Ground state of a quantum graph with one independent loop and six Dirichlet ends

The wires are AB, AC, AD, AG, BE, DG, EF, EH, FI, IJ, JK, JM, KL, BO, DO, FO, GO, IO, KO of length 1. On each, the Hamiltonian is −d²/dx². At an end marked O, ψ = 0. At the vertices A to M, ψ is continuous and its outgoing slopes add up to zero. Bound the lowest level λ₁.

Bounds are rounded outwards (lower ones down, upper ones up), and the tabulated energies are rounded up. Gaps come from the printed bounds.

The total length is 19, and cutting AC, EH, JM or KL would isolate a part from O, so rearrangement onto an interval with one free end gives λ₁ ≥ π²/1444 ≥ 0.00683.

The torsion function w solves −w″ = 1. Its vertex values, named after the vertices, obey Σ(own − neighbour's)/ℓ = Σℓ/2, summed over a vertex's wires, of lengths ℓ:

4A − B − C − D − G = 2
−2A + 6B − 2E = 3
−2A + 2C = 1
−2A + 6D − 2G = 3
−2B + 6E − 2F − 2H = 3
−2E + 6F − 2I = 3
−2A − 2D + 6G = 3
−2E + 2H = 1
−2F + 6I − 2J = 3
−2I + 6J − 2K − 2M = 3
−2J + 6K − 2L = 3
−2K + 2L = 1
−2J + 2M = 1

So (A, B, C, D, E, F, G, H, I, J, K, L, M) = (753, 634, 862, 540, 822, 574, 540, 931, 573, 818, 627, 736, 927)/218.

wire | ℓ | w, with x from the first end | maximum | ∫w | ∫w²
AB | 1 | 753/218 − 5x/109 − x²/2 | 3.454 at A | 3.265 | 10.68
AC | 1 | 753/218 + x − x²/2 | 3.954 at C | 3.787 | 14.37
AD | 1 | 753/218 − 52x/109 − x²/2 | 3.454 at A | 3.049 | 9.38
AG | 1 | 753/218 − 52x/109 − x²/2 | 3.454 at A | 3.049 | 9.38
BE | 1 | 317/109 + 297x/218 − x²/2 | 3.771 at E | 3.423 | 11.78
DG | 1 | 270/109 + x/2 − x²/2 | 2.602 at x = 1/2 | 2.560 | 6.56
EF | 1 | 411/109 − 139x/218 − x²/2 | 3.771 at E | 3.285 | 10.90
EH | 1 | 411/109 + x − x²/2 | 4.271 at H | 4.104 | 16.86
FI | 1 | 287/109 + 54x/109 − x²/2 | 2.756 at x = 54/109 | 2.714 | 7.37
IJ | 1 | 573/218 + 177x/109 − x²/2 | 3.752 at J | 3.274 | 10.82
JK | 1 | 409/109 − 41x/109 − x²/2 | 3.752 at J | 3.398 | 11.61
JM | 1 | 409/109 + x − x²/2 | 4.252 at M | 4.086 | 16.71
KL | 1 | 627/218 + x − x²/2 | 3.376 at L | 3.209 | 10.32
BO | 1 | 317/109 − 525x/218 − x²/2 | 2.908 at B | 1.537 | 3.07
DO | 1 | 270/109 − 431x/218 − x²/2 | 2.477 at D | 1.322 | 2.26
FO | 1 | 287/109 − 465x/218 − x²/2 | 2.633 at F | 1.400 | 2.54
GO | 1 | 270/109 − 431x/218 − x²/2 | 2.477 at G | 1.322 | 2.26
IO | 1 | 573/218 − 232x/109 − x²/2 | 2.628 at I | 1.398 | 2.53
KO | 1 | 627/218 − 259x/109 − x²/2 | 2.876 at K | 1.521 | 3.01

For a positive function, the least value of −w″/w is a lower bound (Barta), so λ₁ ≥ 1/max w ≥ 0.2341. As a trial state, w gives λ₁ ≤ ∫w/∫w² ≈ 51.70/162.4, at most 0.3184.

Grounding one more vertex (ψ = 0 there) gives a lowest level of at most λ₂. The new torsion function peaks at 191/46 for A, 4.052 for B, 4.208 for C, 4.210 for D, 23/6 for E, 29/8 for F, 4.210 for G, 4.038 for H, 145/38 for I, 3.888 for J, 4.089 for K, 4.181 for L and 187/46 for M. With F grounded it has A = 25/8, B = 9/4, C = 29/8, D = 37/16, E = 17/8, G = 37/16, H = 21/8, I = 3/2, J = 3, K = 5/2, L = 3, M = 7/2 and peaks at C, so Barta gives λ₂ ≥ 0.275.

With more digits, the energy of w is 51.70260/162.4086 ≈ 0.318349, and its variance is 19/162.4086 − 0.318349² ≈ 0.015643. Temple's inequality needs λ₂ above that energy, so 0.275 is of no use with w. Each further step solves −v″ = w and replaces w by v. The table gives its energy and variance, and Temple's bound both with λ₂ ≥ 0.275 and with λ₂ ≥ 0.383, which an exact count of levels proves.

step | upper | variance | lower, with 0.275 | with 0.383 | smaller gap/upper | time so far
1 | 0.31835 | 0.015643 | no bound | 0.0763 | 76% | <1 ms
2 | 0.3142 | 0.00023 | no bound | 0.3108 | 1.1% | 3 ms
3 | 0.31374 | 5.0×10⁻⁵ | no bound | 0.31301 | 0.23% | 5 ms
4 | 0.31355 | 2.51×10⁻⁵ | no bound | 0.31318 | 0.12% | 8 ms

With the bound on λ₂ at 1.22 times the last energy, this converges slowly. On a wire of length ℓ, a solution of energy k² is fixed by its end values, which allows an exact count. The number of levels below k² is Σ⌊kℓ/π⌋ plus the number of negative Gaussian pivots of the vertex matrix with diagonal Σ cot kℓ and off-diagonals −1/sin kℓ.

Here every kℓ is below π, so only the pivots count.

k | pivots, A to M | count
0.5596 | 6.39, 4.23, 0.968, 3.75, 3.84, 3.87, 1.31, 0.305, 3.00, 3.61, 3.81, 0.664, 0.00088 | 0
0.5597 | 6.38, 4.23, 0.967, 3.75, 3.84, 3.87, 1.31, 0.304, 3.00, 3.60, 3.80, 0.664, −0.00036 | 1

The count alone gives 0.31315 ≤ λ₁ ≤ 0.31327. The iteration's best lower bound is sharper, so in all 0.31318 ≤ λ₁ ≤ 0.31327.